Seven protons and nine neutrons in the 0g9/2 shell with a Gaussian force: bounds on the lowest I = 10, T = 1 level

Seven protons and nine neutrons occupy one j = 9/2 orbit, a finite basis of 20 states, as in the simplest model of ⁹⁶Ag on a ⁸⁰Zr core. In MeV,
H = −2 n₀ − 1.43 n₁ − 1.39 n₂ − 1.3 n₃ − 0.8 n₄ − 1.15 n₅ − 0.47 n₆ − 1.26 n₇ − 0.3 n₈ − 2.7 n₉,
where n_J counts the pairs of angular momentum J = 0, …, 9 (isospin 1 for even J, 0 for odd). The pair energies come, scaled and rounded, from an attraction ∝ exp(−r²/μ²) that acts only in even partial waves, with μ = 1.5 in units of the oscillator length. Bound E, the lowest of the four levels with total spin I = 10 and isospin T = 1.

After allowing for any numerical error, bounds are rounded outwards (lower ones down, upper ones up), and the certificate's collected terms down. Gaps and percentages come from the printed numbers.

⟨H⟩ depends only on the mean n_J ≥ 0, so minimizing it under any conditions that every state obeys bounds E from below. There are 16·15/2 = 120 pairs, so E ≥ 120·(−2.7) = −324. Written as a sum over pairs, T² fixes Y = n₀ + n₂ + n₄ + n₆ + n₈ at T(T + 1)/2 + 3·16·14/8 = 85. Likewise I² fixes X = 2 n₁ + 6 n₂ + 12 n₃ + 20 n₄ + 30 n₅ + 42 n₆ + 56 n₇ + 72 n₈ + 90 n₉ at I(I + 1) + 16·14·j(j + 1) = 110 + 5544 = 5654. These sum rules give −205.38, at n₀ = 452/9, n₈ = 313/9 and n₉ = 35.

The square of the rank-k multipole operator (k = 2, …, 9) can't be negative. Recoupled into pairs, it is G_k = 16 + 2 Σ R_k(J) n_J ≥ 0, with R_k(J) = −10(−1)^J{9/2 9/2 J; 9/2 9/2 k} (a 6j symbol). The isovector one (k ≥ 1) is G′_k = 48 + 2 (Σ_(J even) − 3 Σ_(J odd)) R_k(J) n_J ≥ 0. The four holes form pairs too. In a channel of w = 2J + 1 (singlet) or 3(2J + 1) (triplet) states, reordering the operators counts h_J = n_J + w(1 − 2·16/20) ≥ 0 of them, so n₀ ≥ 9/5, n₁ ≥ 9/5, n₂ ≥ 9, n₃ ≥ 21/5, n₄ ≥ 81/5, n₅ ≥ 33/5, n₆ ≥ 117/5, n₇ ≥ 9, n₈ ≥ 153/5 and n₉ ≥ 57/5. The SO(5) quasi-spin Casimir gives n₀ = [(16 − v)(10 − v)/4 + t(t + 1) − 2]/10 at seniority v and reduced isospin t. State counting allows (v, t) = (4, 1), so n₀ = 9/5.

Of these 28 inequalities the minimum violates 17. Each step imposes the violated one that raises the bound most. Only the closest runners-up are named, and bounds come from the unrounded minima.
1. G₉ = 16 − (92378 n₀ − 75582 n₁ + 50388 n₂ − 27132 n₃ + 11628 n₄ − 3876 n₅ + 969 n₆ − 171 n₇ + 19 n₈ − n₉)/46189 is −84.5 there. Imposing G₉ ≥ 0 gives E ≥ −153.34, at n₄ ≈ 62.53, n₆ ≈ 12.15, n₈ ≈ 10.32 and n₉ = 35. In its place, G′₁ (which was −193) would give −160.04, G′₃ (which was −148) would give −162.68 and G′₉ (which was −52) would give −173.37.
2. G′₂ = 48 + (66 n₀ − 174 n₁ + 43 n₂ − 69 n₃ + n₄ + 57 n₅ − 32 n₆ + 96 n₇ − 12 n₈ − 108 n₉)/33 is −80.2 there. Imposing G′₂ ≥ 0 gives E ≥ −134.35, at n₂ ≈ 0.591, n₄ ≈ 61.13, n₇ ≈ 11.71, n₈ ≈ 23.28 and n₉ ≈ 23.29. In its place, n₇ ≥ 9 would give −138.87, n₅ ≥ 33/5 would give −141.32 and G′₁ (which was −193) would give −142.23.
3. G₈ = 16 + (4862 n₀ − 2210 n₁ − 884 n₂ + 2380 n₃ − 2108 n₄ + 1156 n₅ − 425 n₆ + 103 n₇ − 15 n₈ + n₉)/2431 is −36.9 there. Imposing G₈ ≥ 0 gives E ≥ −126.67, at n₀ ≈ 10.20, n₁ ≈ 7.91, n₄ ≈ 34.01, n₇ ≈ 12.25, n₈ ≈ 40.78 and n₉ ≈ 14.84. In its place, G′₄ (which was −58) would give −126.77.
4. Imposing n₀ ≤ 9/5 gives E ≥ −123.22, at n₀ = 9/5, n₁ ≈ 11.66, n₂ ≈ 29.81, n₃ ≈ 1.76, n₇ ≈ 10.47, n₈ ≈ 53.39 and n₉ ≈ 11.11. In its place, G′₄ (which was −53) would give −123.79.
5. G′₄ = 48 + (2574 n₀ − 4602 n₁ + 39 n₂ + 3123 n₃ − 1051 n₄ + 153 n₅ + 984 n₆ − 1992 n₇ − 1116 n₈ − 972 n₉)/1287 is −55.8 there. Imposing G′₄ ≥ 0 gives E ≥ −122.02, at n₀ = 9/5, n₂ ≈ 10.16, n₃ ≈ 10.32, n₄ ≈ 28.84, n₆ ≈ 6.66, n₇ ≈ 9.18, n₈ ≈ 37.55 and n₉ ≈ 15.50. In its place, G₃ (which was −77) would give −122.06.
6. Imposing n₅ ≥ 33/5 gives E ≥ −121.30, at n₀ = 9/5, n₂ ≈ 9.005, n₃ ≈ 7.612, n₄ ≈ 29.636, n₅ = 33/5, n₆ ≈ 6.793, n₇ ≈ 4.633, n₈ ≈ 37.766 and n₉ ≈ 16.156. In its place, G′₁ (which was −12) would give −121.45.
7. Imposing n₇ ≥ 9 gives E ≥ −120.92, at n₀ = 9/5, n₁ ≈ 4.39, n₂ ≈ 15.76, n₃ ≈ 0.143, n₄ ≈ 9.78, n₅ = 33/5, n₆ ≈ 27.96, n₇ = 9, n₈ ≈ 29.71 and n₉ ≈ 14.87. In its place, G′₁ (which was −7.2) would give −120.95.
8. Imposing n₃ ≥ 21/5 gives E ≥ −118.65, at n₀ = 9/5, n₂ ≈ 8.41, n₃ = 21/5, n₄ ≈ 22.91, n₅ = 33/5, n₆ ≈ 23.67, n₇ = 9, n₈ ≈ 28.20 and n₉ = 76/5. In its place, G′₁ (which was −15) would give −119.99.
9. G′₁ = 48 − (198 n₀ − 570 n₁ + 174 n₂ − 450 n₃ + 118 n₄ − 234 n₅ + 30 n₆ + 78 n₇ − 90 n₈ + 486 n₉)/99 is −26.2 there. Imposing G′₁ ≥ 0 gives E ≥ −117.27, at n₀ = 9/5, n₁ ≈ 1.85, n₂ ≈ 12.31, n₃ = 21/5, n₄ ≈ 18.52, n₅ = 33/5, n₆ ≈ 17.28, n₇ = 9, n₈ ≈ 35.08 and n₉ ≈ 13.35. In its place, n₁ ≥ 9/5 would give −117.32.
10. G₃ = 16 − (6006 n₀ + 4550 n₁ + 2093 n₂ − 555 n₃ − 2429 n₄ − 2709 n₅ − 1120 n₆ + 1568 n₇ + 2940 n₈ − 1764 n₉)/3003 is −2.0 there. Imposing G₃ ≥ 0 gives E ≥ −116.91, at n₀ = 9/5, n₁ ≈ 1.36, n₂ ≈ 11.46, n₃ ≈ 4.75, n₄ ≈ 20.48, n₅ = 33/5, n₆ ≈ 15.78, n₇ = 9, n₈ ≈ 35.49 and n₉ ≈ 13.29. In its place, n₆ ≥ 117/5 would give −117.00.
11. Imposing n₆ ≥ 117/5 gives E ≥ −116.57, at n₀ = 9/5, n₁ ≈ 1.36, n₂ ≈ 12.69, n₃ ≈ 4.75, n₄ ≈ 14.52, n₅ = 33/5, n₆ = 117/5, n₇ = 9, n₈ ≈ 32.59 and n₉ ≈ 13.29. In its place, G₄ (which was −10) would give −116.65.
12. Imposing n₄ ≥ 81/5 gives E ≥ −116.12, at n₀ = 9/5, n₁ ≈ 1.85, n₂ = 125/11, n₃ = 21/5, n₄ = 81/5, n₅ = 33/5, n₆ = 117/5, n₇ = 9, n₈ ≈ 32.24 and n₉ ≈ 13.35. In its place, G₆ (which was −1.5) would give −116.45.
Now all 28 hold, and G₉, G′₂, G₈, G′₄ and G₃ are no longer tight. For a certificate, subtract the conditions with rounded multipliers, collect terms, and give all 120 pairs the lowest coefficient:
H ≥ H − 0.51091 (9/5 − n₀) − 0.68409 h₅ − 0.94932 h₇ − 0.27432 h₃ − 0.19148 G′₁ − 0.32545 h₆ − 0.35879 h₄ − 1.4439 (Y − 85) − 0.0087784 (X − 5654)
≥ 189.89284 − 2.55003 n₀ − 2.55002 n₁ − 2.55003 n₂ − 2.55003 n₃ − 2.55003 n₄ − 2.55004 n₅ − 2.55002 n₆ − 2.55005 n₇ − 2.55002 n₈ − 2.55007 n₉
≥ 189.89284 − 120·2.55007 ≥ −116.12.
Leaving out one group at a time, the linear program falls to −118.54 without the hole pairs, to −116.90 without seniority and to −116.24 without the G′_k, and can spare the even-rank G_k or the odd-rank G_k.

Trial states in this sector bound E from above. One of greatest G₂, with n_J ≈ 1.80, 1.80, 9.84, 4.56, 17.11, 6.75, 24.07, 9.03, 32.19, 12.87, gives E ≤ −114.30. The best I = 10, T = 1 vector in 16 determinants (30 ms), with n_J ≈ 1.80, 1.80, 9.78, 4.51, 17.22, 6.79, 24.05, 9.01, 32.15, 12.89, gives E ≤ −114.32. The best vector's excess of 1.80 MeV over −116.12 comes from the certificate's terms (multiplier times value in the unrounded state), led by 0.19148·5.14 for G′₁ (55%), 0.35879·1.02 for h₄ (20%), 0.32545·0.654 for h₆ (12%), 0.68409·0.185 for h₅ (7%) and 0.27432·0.313 for h₃ (5%).

For O of the form a†a†a† (T1) or a†a†a (T2), the three-body terms of O†O + OO† ≥ 0 cancel, which leaves 49 matrix conditions on the n_J, of size ≤ 10. Step 12 violates four, above all T2 at rank 9/2 and isospin 1/2. With all 49, a minimum (uncertified) has n_J ≈ 1.80, 2.00, 11.12, 4.20, 16.25, 6.60, 23.40, 9.00, 32.43, 13.20.
conditions | E ≥ | gap | time
sum rules | −205.38 | 6504% | <1 ms
linear program | −116.12 | 129% | 5 ms
+ T1 | −116.12 | 129% | 30 ms
+ T2 | −115.69 | 98% | 0.1 s
Gaps to the upper bound are shares of the 1.40 MeV of binding below −112.92, the mean energy of all T = 1 states. So −115.69 ≤ E ≤ −114.32 MeV, with the lower bound from the T2 row, whose own certificate isn't printed.

Nearby spins have these numbers of levels, two lower bounds and upper bound.
I | levels | linear program | + T1, T2 | E ≤
6 | 7 | −117.22 | −116.56 | −114.70
7 | 8 | −117.00 | −116.42 | −114.42
8 | 6 | −116.96 | −116.33 | −115.43
9 | 6 | −116.70 | −116.16 | −115.00
10 | 4 | −116.12 | −115.69 | −114.32
11 | 4 | −115.88 | −115.53 | −114.07
12 | 2 | −115.48 | −115.33 | −113.46
13 | 2 | −115.05 | −115.05 | −113.47
The lowest T = 1 level lies at or below −115.43. Run on all 15 possible spins, listed or not, the linear program leaves I ≤ 12 for it, the least bound among the rest being −115.05 at I = 13. Adding T1 and T2 leaves I ≤ 11, the least bound among the rest being −115.33 at I = 12.